Rabi-coupled bosons on the Cairo pentagonal lattice at filling 1

Each site of the infinite Cairo pentagonal lattice holds any number of bosons a and b, with n = n_a + n_b. An A site (1/3 of all) has 4 AB bonds, and a B site has 2 AB bonds and 1 BB bond.
H = −Σ_AB K_ij − ½ Σ_BB K_ij + Σ u_i, with K_ij = a_i†a_j + b_i†b_j + h.c. and u = 6n_a(n_a − 1) + 6n_b(n_b − 1) − (a†b + b†a).
Bound e, the lowest energy per site at mean density ⟨n⟩ = 1.

Bounds and percentage ranges are rounded outwards (lower ends down, upper ends up). Gaps and other percentages come from the printed numbers.

Anderson's bound writes H as a sum of overlapping cluster Hamiltonians h, each at least its lowest level. A chemical potential handles the density: replacing u by v = u + n shifts e by 1. Each h conserves N = Σ n, so small N can be diagonalized (levels at or near the minimum are rounded down, to certified floors). For the tail of large N, h is bounded by a sum of one-site floors, since ±K_ij ≤ n_i + n_j, and minimizing over the composition, with a†b + b†a ≤ n, gives u ≥ 3n² − 7n.
An AB bond, from A to B, has h = −K₁₂ + ¼v₁ + 0.4v₂. For N = 0…5 the lowest levels are 0, −1, −1.6195, −1.541, −0.849, 1.105. For whole n the floor is 0.75n² − 2.5n ≥ 3n − 10 on A and 1.2n² − 3.4n ≥ 3n − 8.4 on B, so h ≥ 3N − 18.4, which is at least −0.4 from N = 6 on.
A BB bond has h = −½K₁₂ + 0.2(v₁ + v₂). For N = 0…4 the lowest levels are 0, −0.5, −0.7713, −0.643, −0.139. For whole n the floor is 0.6n² − 1.7n ≥ 1.3n − 3.6 on each end, so h ≥ 1.3N − 7.2, which is at least −0.7 from N = 5 on.
So e ≥ −1 + 4/3 × (−1.6195) + 1/3 × (−0.7713) ≥ −3.417.

For the star of bonds around an A site, let h be 0.87u + 1.38n at the centre, plus the mean of 1.28u + 2.26n − 3.36K over its 4 AB neighbours. For N = 0…8 the lowest levels are 0, −1.308, −2.185, −2.706, −2.9562, −2.9565, −2.704, −2.179, −1.344, and none is below −0.120 from there to N = 13. For whole n the floor is 2.61n² − 8.07n ≥ 3n − 11.7 on the centre and 0.96n² − 2.515n ≥ 3n − 7.905 on each of 4 tips, so h ≥ 3N − 43.32, which is at least −1.32 from N = 14 on.
For the star of bonds around a B site, let h be 0.27u + 0.31n at the centre, plus the mean of 0.065u + 0.085n − 0.32K over its 2 AB neighbours, plus 0.09u + 0.11n − 0.25K for its BB neighbour. For N = 0…7 the lowest levels are 0, −0.31, −0.498, −0.607, −0.6594, −0.658, −0.597, −0.463, and none is below −0.245 from there to N = 12. For whole n the floor is 0.81n² − 2.15n ≥ 0.525n − 2.11 on the centre, 0.0975n² − 0.345n ≥ 0.525n − 1.92 on each of 2 tips and 0.27n² − 0.77n ≥ 0.525n − 1.51 on one tip, so h ≥ 0.525N − 7.46, which is at least −0.635 from N = 13 on.
The stars add up to H with u replaced by u + 1.55n, so e ≥ −1.55 + 1/3 × (−2.9565) + 2/3 × (−0.6594) ≥ −2.976.

Trial states bound e from above. The best Gutzwiller product of one-site states that was found has probabilities P(0), P(1), … ≈ 0.211, 0.501, 0.261, 0.026, 0.001, <0.001, … with |⟨a⟩| = 0.67 and |⟨b⟩| = 0.67 on A, and 0.267, 0.529, 0.194, 0.010, <0.001, … with |⟨a⟩| = 0.61 and |⟨b⟩| = 0.61 on B. From its unrounded amplitudes, on-site energy −0.2977 and hopping −2.4177 give e ≤ −2.715. Products of clusters of 2 sites, holding 1/4 of the AB bonds and 1/2 of the BB bonds, give −2.738. Those of 3 sites, holding 1/2 of the AB bonds, give −2.758.

In the table, a cluster's bonds first have equal weights within a class, each with its share of its ends. Then each u, n and bond gets its own weight. The chemical potential is optimized for every entry. Sectors up to the listed N (lower for a row's smaller clusters) are certified one by one, on symmetric states, which hold the lowest level by Perron–Frobenius. An asterisk means that the tail's floor is reached, so a higher N could do better. Gaps from the reweighted bounds to −2.758 are relative to T = 2.44, the size of the hopping energy in the cluster product.
clusters | sites | N ≤ | states in the largest sector | e ≥ (equal) | e ≥ (reweighted) | gap | seconds
bonds | 2, 2 | 18 | 1330 | −3.415 | −3.412 | 27% | 0.9
pairs of adjacent bonds of one class + BB bonds | 3, 3, 2 | 10 | 1547 | −3.170 | −3.145 | 16% | 0.9
stars | 5, 4 | 15 | 70556 | −2.990 | −2.975* | 8.9% | 18

For the stars, leaving the weights of n, of u or of the bonds unoptimized gives −2.986, −2.983 or −2.981. With all weights free, also making equivalent sites agree on every P(n) up to n = 4 gives −2.974. Thus −2.974 ≤ e ≤ −2.758, and the Gutzwiller bound is too high by 1.7% to 11% of T.

With the hopping scaled by s, using reweighted pairs of adjacent bonds of one class + BB bonds:
s | e ≥ | Gutzwiller e ≤
1/4 | −1.281 | −1.135
1/2 | −1.846 | −1.591
3/4 | −2.481 | −2.129
5/4 | −3.828 | −3.335
3/2 | −4.524 | −3.980
2 | −5.947 | −5.326
As e is concave in s, the true hopping energy at s = 1 is at least (−5.947 + 2.758)/1 = −3.189 and at most (−2.758 + 1.281)/0.75 < −1.969.